³⁵S in the d5/2–s1/2–d3/2 shell model with a Gaussian force, spin 1/2

³⁵S is modelled as eight protons and eleven neutrons outside an inert ¹⁶O core, in the finite basis of the orbits 0d5/2, 1s1/2 and 0d3/2 at ε = 0, 0.9 and 5.1 MeV. They interact only through the force v exp(−r₁₂²/(0.8 b)²), for oscillator orbitals of length b, with v = −48, −32, −8 and 20 MeV in triplet-even, singlet-even, triplet-odd and singlet-odd states. Bound E, the lowest of the 90 levels with spin I = 1/2.

Bounds are rounded outwards (lower ones down, upper ones up). Gaps come from the printed numbers, and each set of other percentages is rounded to sum to 100%, counting any unlisted rest.

Diagonal elements of the interaction V, in MeV:
d5/2–d5/2, J = 0…5: −1.98, −1.19, −0.71, −1.04, −0.40, −2.24
d5/2–s1/2, J = 2, 3: −0.57, −2.08 (T = 0) and −0.90, −0.17 (T = 1)
d5/2–d3/2, J = 1…4: −3.43, −1.78, −0.85, −2.24 (T = 0) and −0.29, −0.46, −0.12, −1.22 (T = 1)
s1/2–s1/2, J = 0, 1: −1.65, −2.47
s1/2–d3/2, J = 1, 2: −2.08, −1.08 (T = 0) and −0.17, −0.66 (T = 1)
d3/2–d3/2, J = 0…3: −1.42, −1.11, −0.43, −1.82
Between J = 0 pairs in d5/2, s1/2, d3/2, V ≈ [−1.98, −0.61, −1.38; −0.61, −1.65, −0.49; −1.38, −0.49, −1.42].

Average over all determinants of protons (d5/2)⁶ (s1/2)², neutrons (d5/2)⁶ (s1/2)² (d3/2)³. Pair counts times means of the unrounded V, isospin 0 then 1, are 21·(−1.689) + 45·(−0.606) for d5/2–d5/2, 12·(−1.454) + 36·(−0.476) for d5/2–s1/2, 9·(−1.886) + 27·(−0.625) for d5/2–d3/2, 3·(−2.470) + 3·(−1.646) for s1/2–s1/2, 3·(−1.454) + 9·(−0.476) for s1/2–d3/2 and 3·(−0.593) for d3/2–d3/2. With Σε = 18.9, this centroid, taken without regard to spin, is −135.05.

H is the sum over 171 pairs of V + (ε₁ + ε₂)/18, whose lowest eigenvalues, with their (J, T), are at least −4.979 (1, 0), −3.268 (0, 1), −3.018 (3, 0), −2.849 (2, 0) and −2.738 (1, 0). So E ≥ 171·(−4.979) ≥ −851.41. By Sasaki's bound one pair state holds at most (19 − 1)/2 = 9 pairs, so filling the multiplets gives E ≥ 27·(−4.979) + 27·(−3.268) + 63·(−3.018) + 45·(−2.849) + 9·(−2.738) ≥ −565.65.

Minimizing ⟨H⟩ over two-body density matrices that obey necessary conditions gives a lower bound. Coupled to good angular momentum, the matrix has 63 entries, with ⟨I²⟩ = 3/4 and ⟨T²⟩ ≥ 15/4. D, Q and G require ⟨O†O⟩ ≥ 0 for O = aa, a†a† and a†a, and T1 and T2 require ⟨O†O + OO†⟩ ≥ 0 for a†a†a† and a†a†a, in blocks labelled by the rank and isospin of O. Where a row's optimum clearly violates a block not yet imposed, one is named. The last row gives up isospin averaging, to fix exactly Z = 8 valence protons.
conditions | blocks, largest size | E ≥ | gap | violated eigenvalue | time
D | 10, 5 | −457.70 | 6277% | G(2, 0): −9.0 | 40 ms
DQ | 20, 5 | −144.68 | 234% | G(3, 0): −0.56 | 50 ms
DG | 22, 8 | −142.63 | 195% | Q(2, 0): −0.19 | 70 ms
DQG | 32, 8 | −138.59 | 117% | T2(5/2, 1/2): −0.083 | 80 ms
+T1 | 45, 22 | −138.53 | 115% | T2(3/2, 1/2): −0.058 | 0.2 s
+T2 | 60, 66 | −137.74 | 100% | – | 1 s
+sharp Z | 64, 130 | −135.68 | 60% | – | 21 s
From above, diagonalization (822 states, 0.7 s) gives −132.55. So −135.68 ≤ E ≤ −132.55 MeV, with the lower bound from the +sharp Z row, whose own certificate isn't printed. Gaps to that upper bound are shares of 5.18 MeV, the depth of V's lowest eigenvalue.

In the trial state, the DQG certificate's squares make up its gap of 6.04 MeV (G 79%, Q 21%). Of its 12 G blocks, these matter most. Listed, from unrounded values, are the lowest eigenvalue at the DQ optimum, the MeV lost if the block is dropped, its squares' value in the trial state, and the main transitions in its leading square.
block | eigenvalue | loss | value | transitions
(1, 0) | −0.35 | 1.6 | 0.61 | 81% d3/2→d5/2, 8% d5/2→d5/2, 5% s1/2→s1/2
(2, 0) | −0.34 | 0.46 | 2.11 | 52% d3/2→d5/2, 34% d3/2→s1/2, 8% d3/2→d3/2
(3, 0) | −0.56 | 0.41 | 0.88 | 48% d5/2→d5/2, 25% d3/2→d3/2, 25% d3/2→d5/2
(1, 1) | −0.26 | 0.088 | 1.01 | 65% d3/2→d5/2, 16% d5/2→d5/2, 14% s1/2→s1/2
(2, 1) | 0.0006 | 0.020 | 0.16 | 46% d3/2→s1/2, 25% s1/2→d5/2, 21% d3/2→d5/2

The orbits' occupations (uncertified), and the number of pairs in the fullest J = 0 isotriplet:
optimum | d5/2 | s1/2 | d3/2 | pairs
DQ | 11.08 | 3.68 | 4.24 | 6.60
DQG | 11.50 | 3.81 | 3.69 | 3.06
+T1 | 11.41 | 3.82 | 3.78 | 3.07
+T2 | 11.60 | 3.87 | 3.53 | 3.03
diagonalization | 11.32 | 3.40 | 4.28 | 2.73

With ⟨H⟩ ≤ −132.55 added, the last rung proves that the lowest state has, on average, 10.16 to 12.00 nucleons in d5/2, 2.47 to 4.00 in s1/2 and 3.36 to 5.16 in d3/2.